Borromean windows of AAABB and its parts, in Gaussian wells

Particles move in the three-dimensional continuum at zero total momentum, with H = Σkᵢpᵢ² + gΣxᵢⱼ v(rᵢⱼ), p = −i∇ and v(r) = −exp(−r²). Here k = ħ²/2m is 1 for A and 1/2 for B, and x is 1.3 for AA, 1 for AB and 0.53 for BB. Like particles are bosons. For AAA, AAB, ABB, AAAB, AABB and AAABB, numbered as written, bound the critical g above which H has negative spectrum. Which can be bound while none of their parts is?

Bounds are rounded outwards (lower ones down, upper ones up), which can only narrow a proved window. The table's ratios come from the printed bounds, and are also rounded outwards.

Counting nodes at zero energy shows that p² + gv first binds at g₀ ∈ [2.684, 2.6841]. So a pair binds at g₀(kᵢ + kⱼ)/x, which is in [4.129, 4.130] for AA, [4.026, 4.027] for AB and [5.064, 5.065] for BB.
If the kinetic energy T is at least Σaᵢⱼpᵢⱼ², with each pᵢⱼ conjugate to rᵢⱼ, then H ≥ 0 for g ≤ g₀ min(a/x). The naive shares (kᵢ + kⱼ)/(number of bodies − 1) drop each pair's overall motion, and Hall and Post's (kᵢ + kⱼ)(mᵢ + mⱼ)/Σm do not. Better still, take a simplex with squared edges Dᵢⱼ, put (Dⱼₗ − Dᵢₗ)/2Dᵢⱼ of each spectator's pₗ into pᵢⱼ, match T whenever pᵢ = −pⱼ and the rest vanish, and tune D until a is nearly proportional to x. Shares and their equations are exact rationals, used unrounded, and decimals of a/x are rounded down. In the other direction, a trial state has negative energy above g = ⟨T⟩/⟨−Σxv⟩.

AAA. For AA, the naive a/x = 10/13 gives 2.064, and Hall and Post's 40/39 gives 2.752. A Gaussian with ⟨r²⟩ ≈ 3.00 has ⟨T⟩ ≤ 3.001 and ⟨Σxv⟩ ≤ −0.7505, so its energy is negative from g = 3.999.

AAB. For AA and AB, the naive a/x = (10/13, 3/4) gives 2.013, and Hall and Post's (10/13, 9/8) gives 2.064. Edges D₁₂ = 20 and D₁₃ = 17 give p₁₂ = (p₁ − p₂)/2 and p₁₃ = (p₁ − p₃)/2 − (3/34)p₂. Matching needs
a₁₂ + (200/289) a₁₃ = 2
(1/4) a₁₂ + (338/289) a₁₃ = 3/2
so T = (47/36) p₁₂² + (289/288) (p₁₃² + p₂₃²). Now a/x ≥ (1.004, 1.003), and nothing binds up to 2.692. A Gaussian with ⟨r²⟩ ≈ (3.29, 2.85) has ⟨T⟩ ≤ 2.477 and ⟨Σxv⟩ ≤ −0.6325, so its energy is negative from g = 3.917.

ABB. For AB and BB, the naive a/x = (3/4, 0.9433) gives 2.013, and Hall and Post's (9/10, 1.509) gives 2.415. Edges D₁₂ = 12 and D₂₃ = 11 give p₁₂ = (p₁ − p₂)/2 − (1/24)p₃ and p₂₃ = (p₂ − p₃)/2. Matching needs
(745/576) a₁₂ + (1/4) a₂₃ = 3/2
(121/288) a₁₂ + a₂₃ = 1
so T = (1440/1369) (p₁₂² + p₁₃²) + (764/1369) p₂₃². Now a/x ≥ (1.051, 1.052), and nothing binds up to 2.820. A Gaussian with ⟨r²⟩ ≈ (3.05, 2.83) has ⟨T⟩ ≤ 1.996 and ⟨Σxv⟩ ≤ −0.4865, so its energy is negative from g = 4.103.

AAAB. For AA and AB, the naive a/x = (20/39, 1/2) gives 1.342, and Hall and Post's (8/13, 9/10) gives 1.651. Edges D₁₂ = 13 and D₁₄ = 11 give p₁₂ = (p₁ − p₂)/2 and p₁₄ = (p₁ − p₄)/2 − (1/11)(p₂ + p₃). Matching needs
(3/2) a₁₂ + (169/242) a₁₄ = 2
(1/2) a₁₂ + (323/242) a₁₄ = 3/2
so T = (157/160) (p₁₂² + p₁₃² + p₂₃²) + (121/160) (p₁₄² + p₂₄² + p₃₄²). Now a/x ≥ (0.7548, 0.7562), and nothing binds up to 2.025. A Gaussian with ⟨r²⟩ ≈ (3.22, 2.78) has ⟨T⟩ ≤ 3.897 and ⟨Σxv⟩ ≤ −1.322, so its energy is negative from g = 2.948.

AABB. For AA, AB and BB, the naive a/x = (20/39, 1/2, 0.6289) gives 1.342, and Hall and Post's (20/39, 3/4, 1.257) gives 1.376. Edges D₁₂ = 55, D₁₃ = 48 and D₃₄ = 42 give p₁₂ = (p₁ − p₂)/2, p₁₃ = (p₁ − p₃)/2 − (7/96)p₂ − (1/16)p₄ and p₃₄ = (p₃ − p₄)/2. Matching needs
a₁₂ + 1.3129 a₁₃ ≈ 2
(1/4) a₁₂ + 1.4989 a₁₃ + (1/4) a₃₄ ≈ 1.5
(49/64) a₁₃ + a₃₄ = 1
so T ≈ 0.9945 p₁₂² + 0.7659 (p₁₃² + p₁₄² + p₂₃² + p₂₄²) + 0.4136 p₃₄². Now a/x ≥ (0.7649, 0.7658, 0.7804), and nothing binds up to 2.052. A Gaussian with ⟨r²⟩ ≈ (3.34, 2.97, 2.65) has ⟨T⟩ ≤ 3.347 and ⟨Σxv⟩ ≤ −1.118, so its energy is negative from g = 2.994.

AAABB. For AA, AB and BB, the naive a/x = (5/13, 3/8, 0.4716) gives 1.006, and Hall and Post's (0.4395, 9/14, 1.078) gives 1.179. Edges D₁₂ = 74, D₁₄ = 64 and D₄₅ = 55 give p₁₂ = (p₁ − p₂)/2, p₁₄ = (p₁ − p₄)/2 − (5/64)(p₂ + p₃) − (9/128)p₅ and p₄₅ = (p₄ − p₅)/2. Matching needs
(3/2) a₁₂ + 1.3369 a₁₄ ≈ 2
(1/2) a₁₂ + 1.6813 a₁₄ + (1/4) a₄₅ ≈ 1.5
1.1078 a₁₄ + a₄₅ ≈ 1
so T ≈ 0.7911 (p₁₂² + p₁₃² + p₂₃²) + 0.6084 (p₁₄² + p₁₅² + p₂₄² + p₂₅² + p₃₄² + p₃₅²) + 0.3260 p₄₅². Now a/x ≥ (0.6085, 0.6084, 0.6150), and nothing binds up to 1.632. A Gaussian with ⟨r²⟩ ≈ (3.29, 2.90, 2.54) has ⟨T⟩ ≤ 4.747 and ⟨Σxv⟩ ≤ −1.998, so its energy is negative from g = 2.376.

Sums of correlated Gaussians (their number and time in brackets) give upper bounds. The last column is the critical g relative to the g at which one of the cluster's pairs first binds, so it is at most 1.
cluster | critical g ≥ | ≤, small basis | ≤, large basis | ratio
AAA | 2.752 | 3.281 (8, 0.2 s) | 3.279 (32, 1.9 s) | [0.666, 0.795]
AAB | 2.692 | 3.225 (8, 0.2 s) | 3.211 (32, 0.9 s) | [0.668, 0.798]
ABB | 2.820 | 3.373 (8, 0.1 s) | 3.358 (32, 0.9 s) | [0.700, 0.835]
AAAB | 2.025 | 2.574 (6, 0.1 s) | 2.560 (28, 3.0 s) | [0.502, 0.636]
AABB | 2.052 | 2.607 (10, 0.3 s) | 2.599 (48, 6.3 s) | [0.509, 0.646]
AAABB | 1.632 | 2.134 (6, 0.6 s) | 2.123 (28, 15 s) | [0.405, 0.528]
AAA is bound with no bound part for 3.279 < g ≤ 4.129. AAB is bound with no bound part for 3.211 < g ≤ 4.026. ABB is bound with no bound part for 3.358 < g ≤ 4.026. AAAB is bound with no bound part for 2.560 < g ≤ 2.692. AABB is bound with no bound part for 2.599 < g ≤ 2.692. AAABB has negative spectrum before any pair does, but AAAB is only excluded up to 2.025, so which of them binds first is undecided.